The Hartree–Fock weight in triplet PCl, from energy moments

PCl has a bond of 2.03 Å, with z pointing from P to Cl. Ĥ is the Coulomb Hamiltonian of 12 electrons (20 more are frozen) in 8 orbitals: 7σ² 8σ² 3π⁴ 9σ² 4π² of Hartree–Fock (ROHF) in cc-pVTZ, and the virtual combination closest to the STO-3G space. Its rounded integrals define a finite-basis problem, not the continuum one. Energies are in mEh, with totals counted from E(ROHF) = −800.263 Eh. The spin-averaged Fock levels are 7σ −1123 (87% on Cl), 8σ −746 (68% on P), 3π −499 (95% on Cl), 9σ −497, 4π −160 (95% on P) and 10σ 255 (69% on P). Percentages are uncertified weights of orbitals on atoms and, below, of vectors in excitations i → a of the ROHF determinant (only the largest are listed).

ψ is the lowest of 96 ³A₂ states (in C₂v), with energy E₀. Bound w = |⟨Φ|ψ⟩|², for the ROHF determinant Φ, from its Lanczos coefficients a_k (diagonal) and b_k, which encode its energy moments, and a sharp floor under the second level. Bounds are rounded outwards. Widths are taken from the printed bounds; other table entries, intermediate steps and diagnostics use unrounded values.

As exceptions, (V/D)², the share of the variance and the share of the slack come from the printed numbers.

The second ³A₂ level (91% 3π → 4π), rounded down, is β = 229. A verified Cholesky factorization of Ĥ − β plus a rank-one term proves that only ψ lies below it (this step needs the whole matrix, and is not timed below). So w is Φ's whole weight below 229. These are the heaviest excitations in ψ, each with the norm V and mean energy D of its part of ĤΦ, and the first-order weight (V/D)² (all uncertified):
excitation | coupling V | energy D | (V/D)² | weight in ψ
9σ² → 10σ² | 85 | 954 | 0.0079 | 0.0064
3π 9σ → 4π 10σ | 61 | 904 | 0.0046 | 0.0050
8σ → 10σ | 32 | 682 | 0.0022 | 0.0025
8σ² → 10σ² | 65 | 1354 | 0.0023 | 0.0018
3π → 4π | 0 | – | 0 | 0.0016

Their V² make up 74% of the variance, b₁² = 147.92². With a₁ = 0, Cantelli's inequality gives w ≥ 229²/(229² + 147.92²) ≈ 0.705. Next, a₂ = 1313.95, so the Ritz values are 656.975 ∓ √(656.975² + 147.92²) = −16.45 and 1330.40. As E₀ is below the first, averaging (Ĥ − 1330.40)² in Φ gives w ≤ (147.92² + 1330.40²)/1346.85² ≈ 0.988 (Gauss). For the other side, the pivots of the Lanczos matrix minus β start from d₁ = −229, with d₂ = 1313.95 − 229 + 147.92²/229 = 1180.5. Closing the chain with a* = β + b₂²/d₂ = 229 + 516.53²/1180.5 = 455.0 makes β an eigenvalue, with the levels −27.7, 229 and 1567.7 (Gauss–Radau) and the lowest eigenvector (1, −0.1875, 0.2006). No spectrum with these moments has less weight below β (Chebyshev–Markov–Stieltjes), so w ≥ 1/(1 + 0.1875² + 0.2006²) ≈ 0.929.

Repeating this for 10 steps (0.3 ms to find a_k and b_k), the lowest levels also enclose E₀ (Lehmann, Ritz). The last column uses the uncertified w = 0.97948:
k | a_k | b_k | d_k | a* | E₀ ≥ | E₀ ≤ | w ≥ | w ≤ | width/(1 − w)
1 | 0 | 148 | −229 | 133 | −95.6 | 0 | 0.705 | 1 | 14
2 | 1314 | 517 | 1180 | 455 | −27.8 | −16.4 | 0.929 | 0.988 | 2.9
3 | 1765 | 734 | 1310 | 641 | −20.7 | −18.4 | 0.969 | 0.984 | 0.73
4 | 1897 | 1027 | 1257 | 1068 | −19.64 | −18.93 | 0.9761 | 0.9818 | 0.28
5 | 2441 | 1199 | 1374 | 1276 | −19.37 | −19.10 | 0.9783 | 0.9809 | 0.13
6 | 2433 | 1180 | 1157 | 1433 | −19.30 | −19.18 | 0.9790 | 0.9804 | 0.068
7 | 2145 | 744 | 712 | 1007 | −19.268 | −19.232 | 0.97934 | 0.97982 | 0.023
8 | 1623 | 766 | 616 | 1181 | −19.262 | −19.250 | 0.97942 | 0.97961 | 0.0093
9 | 2187 | 1112 | 1006 | 1458 | −19.2596 | −19.2549 | 0.979458 | 0.979539 | 0.0039
10 | 2183 | 763 | 725 | 1032 | −19.2587 | −19.2572 | 0.979472 | 0.979501 | 0.0014

At k = 3, 70% of the slack is in the lower bound, whose spectrum puts 0.018 at 229. The true second level has no weight, and the heaviest excited levels have 0.0025 at 240 (87% 3π → 4π), 0.0042 at 742 (52% 8σ → 10σ) and 0.0024 at 936 (24% 9σ² → 10σ²), uncertified. Lowering β to 105 or 30 would leave w ≥ 0.937 or 0.770. Knowing E₀ = −19.26 would give Eckart's w ≥ 229/248.26 ≈ 0.922, and Gordon's w ≤ 1/(1 + (19.26/147.92)²) ≈ 0.984, and then [0.9726, 0.9810] at k = 2, [0.9781, 0.9802] at k = 3 and [0.97910, 0.97980] at k = 4.

Varying P–Cl, with new orbitals each time:
P–Cl | b₁ | a₂ | b₂ | β | w ≥ (Cantelli) | w at k = 2 | w later | heaviest excitation
1.80 Å | 150 | 1558 | 576 | 277 | 0.772 | [0.951, 0.991] | [0.9838, 0.9868] at k = 4 | 0.37% 3π 9σ → 4π 10σ
2.03 Å | 148 | 1314 | 517 | 229 | 0.705 | [0.929, 0.988] | [0.9783, 0.9809] at k = 5 | 0.64% 9σ² → 10σ²
2.40 Å | 142 | 1026 | 470 | 167 | 0.581 | [0.871, 0.982] | [0.9603, 0.9650] at k = 6 | 1.7% 9σ² → 10σ²
2.70 Å | 138 | 886 | 447 | 124 | 0.448 | [0.797, 0.978] | [0.9352, 0.9403] at k = 7 | 2.9% 9σ² → 10σ²
3.20 Å | 133 | 773 | 414 | 68 | 0.206 | [0.612, 0.973] | [0.8535, 0.8563] at k = 10 | 8.3% 9σ → 10σ

So w falls at each step from 1.80 Å to 3.20 Å.